Where Temple's bound loses for ¹A₁, ³A₁ and ³B₂ in two electrons on charges 1/2, 3/2 and 1/2 (isosceles triangle with apex angle 90°, R = 3 bohr)

Two electrons move in the continuum around fixed point charges: X(1) and X(3) are each a distance R from X(2), at an angle of 90°, where R = 3. In atomic units Ĥ = h₁ + h₂ + 1/r₁₂, with h = −∇²/2 − (1/2)/r_X(1) − (3/2)/r_X(2) − (1/2)/r_X(3). Energies omit the Coulomb energy among the centres, 2·(3/4)/3 + (1/4)/4.243 ≈ 0.559. The point group is C2v, with X(1) at (0, 2.12, −1.27), X(2) at (0, 0, 0.85) and X(3) at (0, −2.12, −1.27). In each of the sectors ¹A₁ (totally symmetric), ³A₁ and ³B₂ (transforming like y), the levels are E₀ ≤ E₁ ≤ …, with each multiplet counted once. How is a trial function's residual spread over kinetic energy, and what does weighting it gain?

Bounds are rounded outwards (lower ones and ρ down, upper ones up), and gaps and percentages come from the printed numbers. Gaps, w and w·m are rounded up, and shares of ‖r‖² down.

Certified lower bounds on the levels of h include −1.4617 (1a₁), −0.6962 (2a₁), −0.6525 (1b₂), −0.4986 (3a₁), −0.3788 (2b₂), −0.3505 (4a₁) and −0.3013 (3b₂). Their sums bound the levels of Ĥ, as the repulsion is positive. Bazley's projection, 1/r₁₂ ≥ (Q r₁₂ Q)⁻¹ with Q spanned by the pairs of 45 orbitals, restores part of it:

sector | some low configurations without repulsion | Bazley's E₀ ≥ | Bazley's E₁ ≥
¹A₁ | (1a₁)² −2.9234, 1a₁ 2a₁ −2.1579, 1a₁ 3a₁ −1.9603 | −2.1754 | −1.7783
³A₁ | 1a₁ 2a₁ −2.1579, 1a₁ 3a₁ −1.9603, 1a₁ 4a₁ −1.8122 | −1.8321 | −1.6694
³B₂ | 1a₁ 1b₂ −2.1142, 1a₁ 2b₂ −1.8405, 1a₁ 3b₂ −1.7630 | −1.7861 | −1.6077

For a normalized ψ of K symmetrized correlated Gaussians, λ = ⟨Ĥ⟩ is an upper bound and r = (Ĥ − λ)ψ is the residual. If λ < ρ ≤ E₁, then (Ĥ − E₀)(Ĥ − ρ) ≥ 0, which gives Temple's E₀ ≥ λ − ‖r‖²/(ρ − λ). Even with half its kinetic energy, h is certified to stay above −2.8. So with T the electrons' kinetic energy and any s > 0, Ĥ + c ≥ (T + s)/2 for c = 5.6 + s/2. Dividing the product by Ĥ + c discounts the residual's short wavelengths, and gives the weighted bound E₀ ≥ λ − μ(ρ + c)/(ρ − λ) for a certified μ ≥ 2⟨r|(T + s)⁻¹|r⟩. Both norms are rounded up far enough to cover the rounding of λ.

Both norms come from m(t) = ⟨r|exp(−tT)|r⟩, in which kinetic energies above about 1/t are damped: ‖r‖² = m(0), and μ must be at least 2∫exp(−st)m(t)dt over t > 0. That integrand is convex, so trapezoids overestimate it, and any μ ≥ Σ w·m will do. The weight w is exp(−st) times the lengths of the intervals beside t, with 2/s for the unbounded one. Each sector's first table has m for several bases, and that sum for the largest, all rounded up. Its second compares some smaller bases' gaps with their error, estimated by the height δ of their λ above the best one.

¹A₁ has ρ = −1.779, s = 2 and c = 6.6:

t | m, K = 16 | m, K = 64 | m, K = 256 | w | w·m
0 | 0.366 | 0.0676 | 0.0170 | 1.00×10⁻⁶ | 1.70×10⁻⁸
1×10⁻⁶ | not computed | not computed | 0.00208 | 5.00×10⁻⁶ | 1.04×10⁻⁸
5×10⁻⁶ | not computed | not computed | 0.000334 | 1.90×10⁻⁵ | 6.35×10⁻⁹
2×10⁻⁵ | not computed | 0.00843 | 7.50×10⁻⁵ | 9.50×10⁻⁵ | 7.13×10⁻⁹
0.0001 | not computed | 0.00272 | 2.29×10⁻⁵ | 0.000480 | 1.10×10⁻⁸
0.0005 | 0.0656 | 0.000817 | 8.80×10⁻⁶ | 0.00190 | 1.68×10⁻⁸
0.002 | 0.0291 | 0.000258 | 4.10×10⁻⁶ | 0.00947 | 3.89×10⁻⁸
0.01 | 0.00979 | 7.50×10⁻⁵ | 1.44×10⁻⁶ | 0.0471 | 6.79×10⁻⁸
0.05 | 0.00232 | 2.18×10⁻⁵ | 3.85×10⁻⁷ | 0.172 | 6.63×10⁻⁸
0.2 | 0.000510 | 5.31×10⁻⁶ | 7.92×10⁻⁸ | 0.637 | 5.05×10⁻⁸
1 | 6.50×10⁻⁵ | 5.35×10⁻⁷ | 7.33×10⁻⁹ | 0.244 | 1.79×10⁻⁹

The sum is at most 2.95×10⁻⁷. With μ = 2.95×10⁻⁷ and λ = −2.14593876 the gap is 2.95×10⁻⁷·4.821/0.36693876 ≤ 0.00000388, against Temple's 0.0170/0.36693876 ≤ 0.0464. So E₀ ∈ [−2.14594264, −2.14593876].

K | λ | δ | ‖r‖² | μ | Temple gap/δ | weighted gap/δ
1 | −1.957 | 0.189 | 2.06 | 0.298 | 61 | 43
2 | −2.090 | 0.0559 | 1.86 | 0.0965 | 107 | 27
4 | −2.121 | 0.0249 | 1.35 | 0.0378 | 159 | 21

³A₁ has ρ = −1.67, s = 2 and c = 6.6:

t | m, K = 16 | m, K = 64 | m, K = 256 | w | w·m
0 | 0.332 | 0.0750 | 0.0178 | 5.00×10⁻⁶ | 8.90×10⁻⁸
5×10⁻⁶ | not computed | not computed | 0.000550 | 2.00×10⁻⁵ | 1.10×10⁻⁸
2×10⁻⁵ | not computed | 0.0156 | 0.000147 | 9.50×10⁻⁵ | 1.40×10⁻⁸
0.0001 | not computed | 0.00539 | 5.05×10⁻⁵ | 0.000480 | 2.43×10⁻⁸
0.0005 | 0.0673 | 0.00186 | 2.10×10⁻⁵ | 0.00190 | 3.99×10⁻⁸
0.002 | 0.0316 | 0.000673 | 1.01×10⁻⁵ | 0.00947 | 9.57×10⁻⁸
0.01 | 0.0114 | 0.000210 | 4.18×10⁻⁶ | 0.0471 | 1.97×10⁻⁷
0.05 | 0.00306 | 5.60×10⁻⁵ | 1.26×10⁻⁶ | 0.172 | 2.17×10⁻⁷
0.2 | 0.00107 | 1.42×10⁻⁵ | 2.97×10⁻⁷ | 0.637 | 1.90×10⁻⁷
1 | 0.000165 | 1.62×10⁻⁶ | 2.97×10⁻⁸ | 0.244 | 7.25×10⁻⁹

The sum is at most 8.86×10⁻⁷. With μ = 8.86×10⁻⁷ and λ = −1.8296861 the gap is 8.86×10⁻⁷·4.93/0.1596861 ≤ 0.0000274, against Temple's 0.0178/0.1596861 ≤ 0.112. So E₀ ∈ [−1.8297135, −1.8296861].

K | λ | δ | ‖r‖² | μ | Temple gap/δ | weighted gap/δ
2 | −1.772 | 0.0577 | 1.56 | 0.0810 | 265 | 68
4 | −1.807 | 0.0227 | 1.10 | 0.0276 | 354 | 44
8 | −1.8225 | 0.00719 | 0.794 | 0.0129 | 724 | 58
16 | −1.8281 | 0.00159 | 0.332 | 0.00238 | 1321 | 47

³B₂ has ρ = −1.608, s = 2 and c = 6.6:

t | m, K = 16 | m, K = 64 | m, K = 256 | w | w·m
0 | 0.363 | 0.0687 | 0.0156 | 5.00×10⁻⁶ | 7.80×10⁻⁸
5×10⁻⁶ | not computed | not computed | 0.000594 | 2.00×10⁻⁵ | 1.19×10⁻⁸
2×10⁻⁵ | not computed | 0.0133 | 0.000180 | 9.50×10⁻⁵ | 1.71×10⁻⁸
0.0001 | not computed | 0.00400 | 5.77×10⁻⁵ | 0.000480 | 2.77×10⁻⁸
0.0005 | 0.0836 | 0.00131 | 2.31×10⁻⁵ | 0.00190 | 4.39×10⁻⁸
0.002 | 0.0283 | 0.000471 | 1.01×10⁻⁵ | 0.00947 | 9.57×10⁻⁸
0.01 | 0.00949 | 0.000147 | 3.53×10⁻⁶ | 0.0471 | 1.67×10⁻⁷
0.05 | 0.00249 | 3.88×10⁻⁵ | 9.88×10⁻⁷ | 0.172 | 1.70×10⁻⁷
0.2 | 0.000713 | 1.07×10⁻⁵ | 2.23×10⁻⁷ | 0.637 | 1.43×10⁻⁷
1 | 9.51×10⁻⁵ | 1.35×10⁻⁶ | 1.81×10⁻⁸ | 0.244 | 4.42×10⁻⁹

The sum is at most 7.59×10⁻⁷. With μ = 7.59×10⁻⁷ and λ = −1.7835359 the gap is 7.59×10⁻⁷·4.992/0.1755359 ≤ 0.0000216, against Temple's 0.0156/0.1755359 ≤ 0.0889. So E₀ ∈ [−1.7835575, −1.7835359].

K | λ | δ | ‖r‖² | μ | Temple gap/δ | weighted gap/δ
2 | −1.727 | 0.0565 | 1.44 | 0.0808 | 214 | 60
4 | −1.765 | 0.0185 | 1.03 | 0.0270 | 355 | 46
8 | −1.7782 | 0.00534 | 0.633 | 0.00970 | 696 | 53
16 | −1.7825 | 0.00104 | 0.363 | 0.00197 | 2000 | 54
32 | −1.78339 | 0.000146 | 0.164 | 0.000298 | 6405 | 58

At most 2.72 m(t) of ‖r‖² can lie at kinetic energies T < 1/t, so the rest lies higher. That share is shown for the largest basis, using a lower bound on its ‖r‖². The table also gives the factors by which the error and the two norms fall as K grows, and the enclosure's width relative to the ionization energy (the ion's ground energy, from a separate trial function, less this level's upper bound: −1.461 + 2.145 = 0.684 for ¹A₁, −1.461 + 1.829 = 0.368 for ³A₁, −1.461 + 1.783 = 0.322 for ³B₂).

sector | share of ‖r‖² | K | δ falls by | μ by | ‖r‖² by | width | seconds for the largest basis
¹A₁ | 1 − 2.72·0.000334/0.0169 ≥ 94% at T > 200000 | 1 → 4 | 7.6 | 7.9 | 1.5 | 0.00057% | 80
³A₁ | 1 − 2.72·0.000550/0.0177 ≥ 91% at T > 200000 | 4 → 16 | 14 | 12 | 3.3 | 0.0074% | 70
³B₂ | 1 − 2.72·0.000594/0.0155 ≥ 89% at T > 200000 | 8 → 32 | 37 | 33 | 3.9 | 0.0067% | 68